Choosing moments to bound the energy of a nine-site piece of the square lattice in the attractive Hubbard model

The sites, with one orbital each, lie on a square grid:

 1   2   3
 4   5   6
 7   8   9

The 12 nearest-neighbour bonds are 1–2–3, 4–5–6, 7–8–9, 1–4, 2–5, 3–6, 4–7, 5–8 and 6–9. The Hamiltonian is H = −Σ tᵢⱼhᵢⱼ + U Σ nᵢ↑nᵢ↓, where hᵢⱼ = Σσ (c†ᵢσ cⱼσ + h.c.) hops along a bond. The hopping tᵢⱼ is 0.5 on the diagonals 1–5, 2–4, 2–6, 3–5, 4–8, 5–7, 5–9 and 6–8, and 1 on the other bonds, with U = −6.

E₀ is the lowest energy of this finite lattice model with eight electrons. Which of 10 families of constraints raise a lower bound on it most cheaply?

Bounds are rounded outwards (lower ones down, upper ones up). Unless stated otherwise, gaps and percentages come from the printed numbers.

The one-electron levels are −3.828, −1.414 (twice), 0, 1 (twice), 1.414 (twice) and 1.828, so eight free electrons close a shell below a gap of 1.000, at a total of −13.31. With the interaction, the best determinant found gives E₀ ≤ −27.734, and a Lanczos vector of spin 0 over 15,876 determinants gives E₀ ≤ −29.189. Their difference, 1.455, serves as the correlation energy.

A ground state makes the matrix ⟨A†B⟩ positive semidefinite for A, B in any list of operators, and has ⟨A†(Σnᵢ − 8)⟩ = 0, so the least ⟨H⟩ under these conditions is a lower bound. The first list has 1, cᵢσ, nᵢ, nᵢ↑nᵢ↓, cᵢ↑cᵢ↓, the spins Sᵢ and their adjoints. Averaging over spin rotations and the eight permutations of the sites that preserve H leaves 58 unknown moments, and the bound is −37.314, which up to rounding is the free value plus U for four pairs. No state has the optimal moments found. They make site 2 empty, single and double with probabilities p₀ = 0.625, p₁ = 0.000 and p₂ = 0.375, for which Cauchy–Schwarz limits √(⟨h₁₂⟩² + ⟨h₂₃⟩² + ⟨h₂₅⟩²) to √(8p₁)(√p₀ + √p₂) = 0.00, yet they have √(1.061² + 1.061² + 0.707²) = 1.66.

At site 1 the equations of motion are
  [c₁↑, H] = −c₂↑ − c₄↑ − 0.5c₅↑ − 6n₁↓c₁↑,
  [n₁↓c₁↑, H] = −6n₁↓c₁↑ − (n₁↓c₂↑ − S⁻₁c₂↓ + c†₂↓c₁↑c₁↓) − (n₁↓c₄↑ − S⁻₁c₄↓ + c†₄↓c₁↑c₁↓) − 0.5(n₁↓c₅↑ − S⁻₁c₅↓ + c†₅↓c₁↑c₁↓).
They suggest some of these 10 candidates, each taken together with adjoints, spin-rotated images and i ↔ j:
- Hubbard operators: nᵢ↓cᵢ↑ on the 9 sites
- hops: Σσ c†ᵢσ cⱼσ on the 12 nearest-neighbour bonds
- triplet pairs: cᵢ↑cⱼ↑ on the 12 nearest-neighbour bonds
- spin-dressed electrons: Sᶻᵢcⱼ↑ + S⁻ᵢcⱼ↓ on the 12 nearest-neighbour bonds
- charge-dressed electrons: nᵢcⱼ↑ on the 12 nearest-neighbour bonds
- pair-dressed holes: c†ⱼ↓cᵢ↑cᵢ↓ on the 12 nearest-neighbour bonds
- spin-3/2 operators: S⁺ᵢcⱼ↓ on the 12 nearest-neighbour bonds
- exchange operators: Sᵢ·Sⱼ on the 12 nearest-neighbour bonds
- distant pair dressings: c†ₖ↓cᵢ↑cᵢ↓ on the 14 pairs i, k two bonds apart
- three-site density matrices: ρ ⪰ 0 on the 22 connected triples

Each round tries every candidate left. The table gives the share of the remaining gap that it closes, and in brackets the moments that it adds. Of those that close at least 2% and a third of the round's largest share, the best per added moment is kept. A row ends when its family is kept. We stop after six rounds. Figures for sets whose bounds aren't printed use unrounded values.

candidate | round 1 | round 2 | round 3 | round 4 | round 5 | round 6
Hubbard operators | 86% (20)
hops | 39% (50) | 0% (46) | <0.1% (40) | 0% (35) | 0.3% (29) | 0.2% (24)
triplet pairs | 0% (12) | 0% (12) | 0% (12) | 0% (12) | 0% (12) | 0% (7)
spin-dressed electrons | 42% (68) | 13% (84) | 21% (128) | 16% (169) | 15% (213)
charge-dressed electrons | 0% (68) | 24% (84)
pair-dressed holes | 0% (65) | 10% (83) | 39% (128)
spin-3/2 operators | 0% (56) | 0% (52) | <0.1% (47) | 0% (47) | 0% (47) | 1% (23)
exchange operators | 0% (34) | 0% (34) | 0% (34) | 0% (34) | 0% (34) | 0% (28)
distant pair dressings | 0% (80) | 8% (101) | 21% (166) | 33% (199)
three-site density matrices | 65% (251) | 9% (236) | 20% (197) | 15% (157) | 7% (151) | 10% (111)

round | added | moments | largest block | seconds for the kept set | E₀ ≥ | gap/correlation energy
1 | Hubbard operators | 78 | 8 | 0.06 | −30.347 | 80%
2 | charge-dressed electrons | 162 | 14 | 0.2 | −30.067 | 60%
3 | pair-dressed holes | 290 | 20 | 0.2 | −29.723 | 37%
4 | distant pair dressings | 489 | 29 | 0.6 | −29.546 | 25%
5 | spin-dressed electrons | 702 | 35 | 1.5 | −29.493 | 21%
6 | three-site density matrices | 813 | 35 | 1.5 | −29.462 | 19%

The pair-dressed holes work together with the charge-dressed electrons: they raise the bound by 0.115 in round 2, but by 0.344 in round 3. Once the Hubbard operators are in, the gain from three-site density matrices falls from 5.261 to 0.105. Leaving one family out of the final set multiplies its gap by 5.6 (Hubbard operators), 1.74 (charge-dressed electrons), 1.61 (pair-dressed holes), 1.32 (distant pair dressings), 1.22 (spin-dressed electrons) and 1.11 (three-site density matrices).

Here are some uncertified moments of the optima found, beside the symmetry-averaged trial state's. Spin correlations are left out where the energy needn't fix them yet.

moment | round 1 | round 2 | round 6 | trial state
⟨n₁⟩ | 1.039 | 1.038 | 1.130 | 1.244
⟨n₂⟩ | 0.827 | 0.809 | 0.745 | 0.648
⟨n₅⟩ | 0.532 | 0.612 | 0.499 | 0.434
⟨n₁↑n₁↓⟩ | 0.464 | 0.459 | 0.500 | 0.554
⟨n₂↑n₂↓⟩ | 0.336 | 0.327 | 0.290 | 0.239
⟨n₅↑n₅↓⟩ | 0.174 | 0.219 | 0.158 | 0.127
⟨h₁₂⟩ | 0.798 | 0.795 | 0.748 | 0.747
⟨h₂₅⟩ | 0.610 | 0.606 | 0.562 | 0.511
⟨S₁·S₂⟩ | – | – | −0.037 | −0.038
⟨S₂·S₅⟩ | – | – | −0.024 | −0.022

With the multipliers checked in interval arithmetic, the families kept give −29.462 ≤ E₀ ≤ −29.189. For other values of U, here is the bracket with the first list and Hubbard operators, and the share of it that one more family closes.

U | −8 | −2 | 1 | 2 | 4 | 8 | 16
E₀ ≤ | −36.056 | −17.616 | −11.552 | −10.049 | −7.808 | −5.698 | −4.252
E₀ ≥ | −37.273 | −17.997 | −11.715 | −10.611 | −9.123 | −7.401 | −5.831
hops | 0% | 0% | 0% | 0% | 0% | 0% | 0%
triplet pairs | 0% | 0% | 0% | 0% | 0% | 0% | 0%
spin-dressed electrons | 10% | 26% | 45% | 45% | 40% | 40% | 40%
charge-dressed electrons | 23% | 27% | 17% | 12% | 9% | 8% | 10%
pair-dressed holes | 10% | 8% | 3% | 2% | 1% | 1% | 1%
spin-3/2 operators | 0% | 0% | 0% | 0% | 0% | 0% | 0%
exchange operators | 0% | 0% | 0% | 0% | 0% | 0% | 0%
distant pair dressings | 7% | 14% | 13% | 8% | 5% | 4% | 3%
three-site density matrices | 11% | 12% | 10% | 9% | 12% | 22% | 35%